A ladder of bounds on the lowest ¹A₁, ³B₂ and ¹B₂ levels of Be₃¹⁰⁺ (isosceles triangle with apex angle 90°, R = 1.25 bohr)

Two electrons move in the continuum around fixed nuclei: Be(1) and Be(3) are each a distance R from Be(2), at an angle of 90°, where R = 1.25. In atomic units Ĥ = h₁ + h₂ + 1/r₁₂, with h = −∇²/2 − 4/r_Be(1) − 4/r_Be(2) − 4/r_Be(3). Energies omit the nuclear repulsion, 2·16/1.25 + 16/1.7678 ≈ 34.651. The point group is C2v, with Be(1) at (0, 0.88, −0.29), Be(2) at (0, 0, 0.59) and Be(3) at (0, −0.88, −0.29). In each of the sectors ¹A₁ (totally symmetric), ³B₂ (transforming like y) and ¹B₂, the levels are E₀ ≤ E₁ ≤ …, with each multiplet counted once. Enclose E₀.

Bounds are rounded outwards (lower ones and ρ down, upper ones up). Percentage gaps come from the printed numbers.

The simplest bound unites the centres. With the hydrogen-like g_A = −∇²/2 − 12/r_A, h = (1/3)g_Be(1) + (1/3)g_Be(2) + (1/3)g_Be(3), so dropping the repulsion and filling each g's shells gives at least −144 for singlets (1s²) and −90 for triplets (1s 2s). The states of h below −3.67 are counted by the eigenvalues above 1 of its Birman–Schwinger kernel. Expanding that in 1950 Sturmians, with a bound on the rest, shows that eigenvalue number 26 is at most 0.983, so there are only 25: 11×a₁ + 6×b₂ + 5×b₁ + 3×a₂. Gaussian orbitals |i⟩ approximate those, and 2×b₁ + 4×b₂ + 5×a₁ + a₂ more allow for correlation. Bounds on their residuals prove h ≥ Σ eᵢ|i⟩⟨i| − 3.67(1 − P), where P projects on all 37. These are the main ones used below, with their radius about the centre of charge, their mean inverse distance from each kind of centre (which shows where they sit) and their e:

orbital | √⟨r²⟩ | ⟨1/r_Be(1)⟩ | ⟨1/r_Be(2)⟩ | e
1a₁ | 0.726 | 1.06 | 3.30 | −14.709
1b₂ | 0.986 | 2.30 | 0.83 | −13.477
2a₁ | 0.947 | 2.02 | 1.59 | −13.314
3a₁ | 0.904 | 1.16 | 1.19 | −8.211
2b₂ | 1.1 | 0.97 | 1.29 | −7.553

¹A₁ has 16·17/2 (a₁⊗a₁) + 10·11/2 (b₂⊗b₂) + 7·8/2 (b₁⊗b₁) + 4·5/2 (a₂⊗a₂) = 229 configurations. ³B₂ has 16·10 (a₁⊗b₂) + 7·4 (b₁⊗a₂) = 188 configurations. ¹B₂ has 16·10 (a₁⊗b₂) + 7·4 (b₁⊗a₂) = 188 configurations. Without repulsion a configuration has its bare energy, the sum of its e. A state with an electron outside P is only known to lie above −14.709 − 3.67 = −18.379, a ceiling on every bound from these orbitals. Bazley's projection restores part of the repulsion: by Cauchy–Schwarz, 1/r₁₂ is at least the operator that is (Q r₁₂ Q)⁻¹ on a set Q of configurations and 0 elsewhere, so that replacement lowers every level.

Alone in Q, a configuration is lifted by 1/⟨r₁₂⟩, which is less than its true ⟨1/r₁₂⟩, while the others stay at their bare energies. The lowest few are:

sector | configuration | bare | ⟨r₁₂⟩ | bare + 1/⟨r₁₂⟩ | ⟨1/r₁₂⟩
¹A₁ | (1a₁)² | −14.709 − 14.709 = −29.418 | 0.7666 | −28.11 | 1.94
¹A₁ | 1a₁ 2a₁ | −14.709 − 13.314 = −28.023 | 0.9916 | −27.01 | 1.63
¹A₁ | (1b₂)² | −13.477 − 13.477 = −26.954 | 1.155 | −26.09 | 1.56
¹A₁ | (2a₁)² | −13.314 − 13.314 = −26.628 | 1.185 | −25.78 | 1.38
³B₂ | 1a₁ 1b₂ | −14.709 − 13.477 = −28.186 | 1.356 | −27.45 | 0.803
³B₂ | 1b₂ 2a₁ | −13.477 − 13.314 = −26.791 | 1.666 | −26.19 | 0.643
³B₂ | 1a₁ 2b₂ | −14.709 − 7.553 = −22.262 | 1.131 | −21.38 | 1.06
³B₂ | 1b₂ 3a₁ | −13.477 − 8.211 = −21.688 | 1.253 | −20.89 | 0.960
¹B₂ | 1a₁ 1b₂ | −14.709 − 13.477 = −28.186 | 1.115 | −27.29 | 1.17
¹B₂ | 1b₂ 2a₁ | −13.477 − 13.314 = −26.791 | 0.7093 | −25.38 | 2.19
¹B₂ | 1a₁ 2b₂ | −14.709 − 7.553 = −22.262 | 1.054 | −21.31 | 1.30
¹B₂ | 1b₂ 3a₁ | −13.477 − 8.211 = −21.688 | 1.154 | −20.82 | 1.16

With Q made of all configurations of the lowest orbitals (32 s in all), each sector's first two levels are bounded as follows:

orbitals | size of Q in ¹A₁ | E₀ ≥ | E₁ ≥ | size of Q in ³B₂ | E₀ ≥ | E₁ ≥ | size of Q in ¹B₂ | E₀ ≥ | E₁ ≥
1 | 1 | −28.114 | −28.023 | 0 | −28.186 | −26.791 | 0 | −28.186 | −26.791
2 | 2 | −28.102 | −28.023 | 1 | −27.449 | −26.791 | 1 | −27.290 | −26.791
3 | 4 | −28.068 | −26.736 | 2 | −27.444 | −26.178 | 2 | −27.263 | −25.110
4 | 7 | −28.062 | −26.721 | 3 | −27.435 | −26.174 | 3 | −27.263 | −25.078
6 | 10 | −28.053 | −26.717 | 6 | −27.425 | −26.169 | 6 | −27.250 | −25.056
9 | 20 | −28.033 | −26.677 | 11 | −27.421 | −26.168 | 11 | −27.244 | −25.040
13 | 35 | −28.029 | −26.662 | 26 | −27.415 | −26.158 | 26 | −27.231 | −25.000
25 | 108 | −28.020 | −26.648 | 81 | −27.412 | −26.157 | 81 | −27.227 | −24.977
31 | 163 | −28.011 | −26.622 | 135 | −27.405 | −26.149 | 135 | −27.214 | −24.905
37 | 229 | −27.975 | −26.564 | 188 | −27.400 | −26.148 | 188 | −27.204 | −24.813

For a normalized ψ of K symmetrized correlated Gaussians, λ = ⟨Ĥ⟩ is an upper bound and r = (Ĥ − λ)ψ is the residual. If λ < ρ ≤ E₁, then (Ĥ − E₀)(Ĥ − ρ) ≥ 0, which gives Temple's E₀ ≥ λ − ‖r‖²/(ρ − λ). Even with half its kinetic energy, h is certified to stay above −27. So with T the electrons' kinetic energy and any s > 0, Ĥ + c ≥ (T + s)/2 for c = 54 + s/2. Dividing the product by Ĥ + c discounts the residual's short wavelengths, and gives the weighted bound E₀ ≥ λ − μ(ρ + c)/(ρ − λ) for a certified μ ≥ 2⟨r|(T + s)⁻¹|r⟩. Both norms are rounded up far enough to cover the rounding of λ.

¹A₁ has ρ = −26.564, s = 10 and c = 59:

K | λ | ‖r‖² | μ | Temple's bound | weighted bound | seconds
4 | −27.256 | 124 | 1.04 | −206.5 | −76.004 | 0.3
8 | −27.682 | 87.0 | 0.342 | −105.5 | −37.605 | 0.5
16 | −27.860 | 51.0 | 0.102 | −67.3 | −30.413 | 1.0
32 | −27.899 | 28.9 | 0.0180 | −49.6 | −28.337 | 2.0
64 | −27.9068 | 11.2 | 0.00202 | −36.25 | −27.9556 | 5.8
128 | −27.90753 | 4.54 | 0.000192 | −31.29 | −27.91217 | 18
256 | −27.907600 | 1.73 | 2.24×10⁻⁵ | −29.20 | −27.908141 | 63

In the last row ρ − λ = 1.343600, so the weighted bound subtracts 2.24×10⁻⁵·32.436/1.343600 ≤ 0.000541.

³B₂ has ρ = −26.148, s = 10 and c = 59:

K | λ | ‖r‖² | μ | Temple's bound | weighted bound | seconds
4 | −26.581 | 110 | 0.795 | −280.7 | −86.899 | 0.2
8 | −27.250 | 99.0 | 0.276 | −117.1 | −35.478 | 0.4
16 | −27.354 | 50.3 | 0.0485 | −69.1 | −28.676 | 1.0
32 | −27.375 | 20.1 | 0.00593 | −43.8 | −27.534 | 2.2
64 | −27.3779 | 9.42 | 0.000655 | −35.04 | −27.3954 | 5.8
128 | −27.37813 | 3.61 | 7.30×10⁻⁵ | −30.32 | −27.38008 | 19
256 | −27.378164 | 1.49 | 9.97×10⁻⁶ | −28.59 | −27.378431 | 70

In the last row ρ − λ = 1.230164, so the weighted bound subtracts 9.97×10⁻⁶·32.852/1.230164 ≤ 0.000267.

¹B₂ has ρ = −24.813, s = 10 and c = 59:

K | λ | ‖r‖² | μ | Temple's bound | weighted bound | seconds
4 | −26.792 | 128 | 0.674 | −91.5 | −38.436 | 0.2
8 | −27.074 | 84.4 | 0.190 | −64.5 | −29.947 | 0.3
16 | −27.150 | 41.7 | 0.0395 | −45.0 | −27.728 | 0.8
32 | −27.1662 | 21.6 | 0.00593 | −36.35 | −27.2524 | 1.8
64 | −27.1684 | 10.5 | 0.000746 | −31.63 | −27.1793 | 5.6
128 | −27.16870 | 3.17 | 7.11×10⁻⁵ | −28.52 | −27.16974 | 16
256 | −27.168728 | 1.29 | 1.04×10⁻⁵ | −27.717 | −27.168879 | 64

In the last row ρ − λ = 2.355728, so the weighted bound subtracts 1.04×10⁻⁵·34.187/2.355728 ≤ 0.000151.

Here are the lower bounds together. In brackets is each one's gap to the best upper bound, relative to the ionization energy (the ion's ground energy, from a separate trial function, less this level's upper bound: −14.695 + 27.907 = 13.212 for ¹A₁, −14.695 + 27.378 = 12.683 for ³B₂, −14.695 + 27.168 = 12.473 for ¹B₂).

method | ¹A₁ | ³B₂ | ¹B₂
united centres | −144 (879%) | −90 (494%) | −144 (937%)
bare | −29.418 (11%) | −28.186 (6.4%) | −28.186 (8.2%)
Bazley, one configuration | −28.114 (1.6%) | −27.449 (0.56%) | −27.290 (0.97%)
Bazley, 37 orbitals | −27.975 (0.51%) | −27.400 (0.17%) | −27.204 (0.28%)
Temple | −29.20 (9.8%) | −28.59 (9.6%) | −27.717 (4.4%)
weighted | −27.908141 (0.0041%) | −27.378431 (0.0021%) | −27.168879 (0.0012%)
E₀ ∈ | [−27.908141, −27.907600] | [−27.378431, −27.378164] | [−27.168879, −27.168728]

³B₂ − ¹A₁ is in [0.529169, 0.529977], and the first row whose bound on ³B₂ proves that order is "Bazley, one configuration". ¹B₂ − ¹A₁ is in [0.738721, 0.739413], and the first row whose bound on ¹B₂ proves that order is "Bazley, one configuration". Adding at least 34.650 for the centres puts ¹A₁ above 6.741, at least 22.741 above separated ground-state Be³⁺ + Be³⁺ + Be⁴⁺ (−8 − 8 = −16). Adding at least 34.650 for the centres puts ³B₂ above 7.271, at least 23.271 above separated ground-state Be³⁺ + Be³⁺ + Be⁴⁺. The lowest triplet is ³B₂, as the same methods give ³A₁ ≥ −27.185, ³B₁ ≥ −21.790 and ³A₂ ≥ −20.702. The last trial functions have these means, which are not bounds (Σ runs over the electrons, and equivalent centres are averaged):

state | kinetic energy | r₁₂ | 1/r₁₂ | Σ1/r_Be(1) | Σ1/r_Be(2)
¹A₁ | 13.039 | 1.14 | 1.141 | 2.857 | 4.809
³B₂ | 15.111 | 1.40 | 0.775 | 3.453 | 3.911
¹B₂ | 15.853 | 1.25 | 0.907 | 3.176 | 4.630